A sum of squares for two coupled anharmonic coordinates

(a) A particle in two dimensions has H = −∇² + V with V = 2x⁴ + y⁴/4 + x²y (ħ²/2m = 1). E₀ is its lowest energy. Enclose E₀ between a sum of squares and a Gaussian.
(b) As in (a), with V = 2x⁴ + 4y⁴ + x²y.

Bounds are rounded outwards (lower ones down, upper ones up). Gaps and percentages come from the rounded numbers as printed.

(a) For any real vector field W, H = ΣAᵢ†Aᵢ + U with Aᵢ = ∂ᵢ + Wᵢ and U = V + div W − |W|². So E₀ ≥ min U.

W = (x/2, y/2) has div W = 1 and |W|² = x²/4 + y²/4, so
  U = 2x⁴ + y⁴/4 + x²y − x²/4 − y²/4 + 1
    = 2(x² − y²/20 + 3y/20 − 9/80)² + (49/200)(y² + 3y/49 − 27/28)² + (1/5)(xy + x)² + (151/980)(y + 189/604)² + 221/302
and E₀ ≥ 221/302 > 0.73.

W = (x, y/2) has div W = 3/2 and |W|² = x² + y²/4, so
  U = 2x⁴ + y⁴/4 + x²y − x² − y²/4 + 3/2
    = 2(x² + y/4 − 1/4)² + (1/4)(y² − 7/6)² + (5/24)(y + 3/5)² + 691/720
and E₀ ≥ 691/720 > 0.95.

W = (x, y/2 + 1/4) has div W = 3/2 and |W|² = x² + y²/4 + y/4 + 1/16, so
  U = 2x⁴ + y⁴/4 + x²y − x² − y²/4 − y/4 + 23/16
    = 2(x² + y/4 − 1/4)² + (1/4)(y² − 3/4)² + 75/64
and E₀ ≥ 75/64 > 1.17.

W = (6x/5, 4x²/5 + 3y/5) has div W = 9/5 and |W|² = 16x⁴/25 + 24x²y/25 + 36x²/25 + 9y²/25, so
  U = 34x⁴/25 + y⁴/4 + x²y/25 − 36x²/25 − 9y²/25 + 9/5
    = (34/25)(x² + y/68 − 9/17)² + (1/4)(y² − 37/50)² + (33/3400)(y + 12/11)² + 139741/110000
and E₀ ≥ 139741/110000 > 1.27.

Upper bound. Let ψ² be Gaussian with variances (α, β) and mean (0, y₀), so that its kinetic energy is 1/(4α) + 1/(4β). Here ⟨V⟩ = 6α² + y₀⁴/4 + 3y₀²β/2 + 3β²/4 + y₀α. With α = 1/4, β = 1/2 and y₀ = −1/4, E₀ ≤ (1 + 1/2) + (3/8 + 241/1024 − 1/16) = 2097/1024 < 2.05.

So 1.27 ≤ E₀ ≤ 2.05, a gap of 39% of the zero-point energy (1.98). Numerically (uncertified) E₀ ≈ 1.968. On the same scale the lower bounds 0.73, 0.95, 1.17 and 1.27 miss it by 63%, 51%, 40% and 35%, and the upper by 4.1%.

(b) W = (4x/3, 4y/3) has div W = 8/3 and |W|² = 16x²/9 + 16y²/9, so
  U = 2x⁴ + 4y⁴ + x²y − 16x²/9 − 16y²/9 + 8/3
    = 2(x² − y²/12 + y/12 − 19/36)² + (287/72)(y² + y/287 − 247/861)² + (1/3)(xy + x)² + (275/861)(y + 19/66)² + 695/396
and E₀ ≥ 695/396 > 1.75.

W = (4x/3, 4y/3 + 1/6) has div W = 8/3 and |W|² = 16x²/9 + 16y²/9 + 4y/9 + 1/36, so
  U = 2x⁴ + 4y⁴ + x²y − 16x²/9 − 16y²/9 − 4y/9 + 95/36
    = 2(x² + y/4 − 4/9)² + 4(y² − 19/72)² + 5y²/24 + 283/144
and E₀ ≥ 283/144 > 1.96.

W = (5x/4, x²/4 + 3y/2) has div W = 11/4 and |W|² = x⁴/16 + 3x²y/4 + 25x²/16 + 9y²/4, so
  U = 31x⁴/16 + 4y⁴ + x²y/4 − 25x²/16 − 9y²/4 + 11/4
    = (31/16)(x² + 2y/31 − 25/62)² + 4(y² − 5/16)² + (15/62)(y + 5/24)² + 781/384
and E₀ ≥ 781/384 > 2.03.

Upper bound. Here ⟨V⟩ = 6α² + 4y₀⁴ + 24y₀²β + 12β² + y₀α. With α = 1/4, β = 1/4 and y₀ = 0, E₀ ≤ (1 + 1) + (3/8 + 3/4) = 25/8 < 3.13.

So 2.03 ≤ E₀ ≤ 3.13, a gap of 37% of the zero-point energy (3.01). Numerically (uncertified) E₀ ≈ 3.012. On the same scale the lower bounds 1.75, 1.96 and 2.03 miss it by 42%, 35% and 33%, and the upper by 3.9%.